Boundary terms in a cluster bound for the spinless model with two repulsions on the diamond chain with flux π at n = 1/6

Spinless fermions move on an infinite one-dimensional lattice with sites A, B and C in each cell. Each cell's bonds, with the far end's cell offset in brackets, are of three types:
  α: A–B, A–C, B–A(1), with t = 1, V = 4; C–A(1), with t = −1, V = 4
  β (farther pairs): B–C, with t = 0, V = 3
  γ (farther pairs): A–A(1), with t = 0, V = 3
Coordination numbers are 6 for A, and 3 for B and C.

  H = Σ_bonds [−t T_ij + V n_i n_j],

with T_ij = c†_i c_j + h.c. and n_i = c†_i c_i. There are n = 1/6 fermions per site, or 1/2 per cell, and e is the ground-state energy per site.

Take the cluster A0 B0 C0 A1 B1 C1 A2 B2 C2, with sites numbered 1 to 9 in that order. Sites are named by position, so B1 is site B of cell 1. Which equalities between the means of equivalent operators raise its lower bound on e most, starting from equal weights?

Bounds are rounded outwards (lower ones down, upper ones up). Gaps and percentages come from the printed numbers.

Averaging a ground state over the lattice's symmetries keeps its energy and gives equivalent terms equal means. The equivalent sites are B ~ C. Symmetries may change signs of c, so within a type a hopping on a bond of opposite t counts with a minus sign. So if a cluster operator h has the same total coefficient, for each type of term, as one cell of H − μ Σ n_i, then 3e − 0.5μ = ⟨h⟩, which is at least the lowest level λ of h over all sectors of particle number. Each bound has its own best μ, and a cluster's means refer to a mixture of the lowest states of h with the right density. The cluster has the bonds α 12 13 24 34 45 46 57 67 78 79, β 23 56 89, γ 14 47. Equal weights give
  h = −0.4(T_12 + T_13 + T_24 + T_45 + T_46 + T_57 + T_78 + T_79) + 0.4(T_34 + T_67) + 1.6(n_1 n_2 + n_1 n_3 + n_2 n_4 + n_3 n_4 + n_4 n_5 + n_4 n_6 + n_5 n_7 + n_6 n_7 + n_7 n_8 + n_7 n_9) + (n_2 n_3 + n_5 n_6 + n_8 n_9) + 1.5(n_1 n_4 + n_4 n_7) − μ[(1/3)(n_1 + n_2 + n_3 + n_4 + n_5 + n_6 + n_7 + n_8 + n_9)],
and e ≥ −0.360948 at μ ≈ −1.70. The largest sector has 126 states. Some of the means that should agree are (uncertified)
  T_12 0.354, T_13 0.354, T_24 0.125, −T_34 0.125, T_45 0.125, T_46 0.125, T_57 0.375, −T_67 0.375, T_78 0.375, T_79 0.375;
  n_1 0.250, n_4 0.125, n_7 0.375;
  n_2 0.156, n_3 0.156, n_5 0.125, n_6 0.125, n_8 0.094, n_9 0.094.

Upper bounds come from trial states. Uncorrelated sites, filled at random, have energy 11/54. A Hartree–Fock state in a doubled cell (densities that differ by up to 0.50 on equivalent sites) gives e ≤ −0.333333. A matrix-product state of bond dimension 2 gives e ≤ −0.333333. A gap is the distance from a lower bound to −0.333333, relative to the energy 11/54 + 0.333333 ≈ 0.537037 gained over the uncorrelated sites.

If operators F and G are equivalent in the lattice, a multiple of F − G may be added to h, and the best one forces ⟨F⟩ = ⟨G⟩. The sign changes can also make a mean vanish. Such operators are left out here, although forcing them to zero may gain more than any of these relations. For the five types of operator whose means disagree most, among simple ones on up to three orbitals, imposing just the most violated relation gives
  −T_67 − T_45, with mean 0.250: e ≥ −0.360948;
  n_7 − n_4, with mean 0.250: e ≥ −0.360948;
  n_4 T_89 + n_7 T_23, with mean 0.125: e ≥ −0.346170;
  −T_69 − T_25, with mean 0.125: e ≥ −0.360948;
  −T_68 + T_35, with mean 0.125: e ≥ −0.360948.
Each step below makes such trials and keeps the best, reoptimizing all coefficients. An arrow is a translation, and ~ another symmetry.
step | F | G | their sites | ⟨F⟩, ⟨G⟩ before | both after | lower bound | its rise as a share of the starting gap
1 | n_4 T_89 | −n_7 T_23 | A1 B2 C2 ~ A2 B0 C0 | 0.000, −0.125 | 0.011 | −0.346170 | 54%
2 | −n_7 T_23 | n_1 T_56 | A2 B0 C0 ~ A0 B1 C1 | 0.011, −0.054 | −0.037 | −0.340404 | 21%
3 | n_2 T_89 | −n_9 T_23 | B0 B2 C2 ~ C2 B0 C0 | 0.030, −0.018 | 0.000 | −0.340307 | 0.4%
4 | n_3 T_79 | n_2 T_78 | C0 A2 C2 ~ B0 A2 B2 | 0.141, 0.012 | 0.068 | −0.338835 | 5.3%
5 | n_2 T_79 | −n_8 T_34 | B0 A2 C2 ~ B2 C0 A1 | 0.039, −0.020 | 0.001 | −0.338439 | 1.4%
6 | n_3 T_78 | n_9 T_24 | C0 A2 B2 ~ C2 B0 A1 | 0.057, −0.0002 | 0.043 | −0.337122 | 4.8%
7 | −n_8 T_46 | −n_3 T_57 | B2 A1 C1 ~ C0 B1 A2 | −0.017, −0.044 | −0.029 | −0.336447 | 2.4%
8 | −n_9 T_45 | n_2 T_67 | C2 A1 B1 ~ B0 C1 A2 | −0.020, −0.047 | −0.032 | −0.335788 | 2.4%
9 | n_3 T_89 | −n_8 T_23 | C0 B2 C2 ~ B2 B0 C0 | 0.012, −0.017 | 0.001 | −0.334880 | 3.3%

At step 2 the largest mismatch, 0.239 between T_79 and T_46, would have gained almost nothing, against 0.005766 for the one kept. Steps 1, 2, 3, 4, 5, 6, 7, 8 and 9 bring in operators that h did not contain. Rounded to three decimals, which removes step 4, the final certificate, at μ = −1.228, adds to h
  0.394(n_4 T_89 + n_7 T_23) + 0.06(−n_7 T_23 − n_1 T_56) + 0.19(n_2 T_89 + n_9 T_23) + 0.014(n_2 T_79 + n_8 T_34) + 0.014(n_3 T_78 − n_9 T_24) + 0.182(−n_8 T_46 + n_3 T_57) + 0.182(−n_9 T_45 − n_2 T_67) + 0.19(n_3 T_89 + n_8 T_23).
With 0, 1, 2, … fermions the lowest levels are about 0.00, −0.391, −0.391, 0.24, 1.48, 2.97, 4.62, 8.75, 15.69, 25.68. The proved minimum gives e ≥ [−0.390895 − 1.228 × 0.5]/3 = −0.334965. A separate certificate, not shown, has less rounded coefficients, and its own minimum over all particle numbers gives −0.334880.

Optimizing the weights of H's terms imposes 28 relations and gives −0.333334. Whole families add next to nothing to that. The trials were of T_ij, n_i n_j and n_k n_i n_j, each alone, and of those on two orbitals together.

Result: −0.333334 ≤ e ≤ −0.333333, so the bounds meet to within a few units of the last digit. The lower bound comes from optimizing the weights of H's terms, by a separate certificate that is not shown.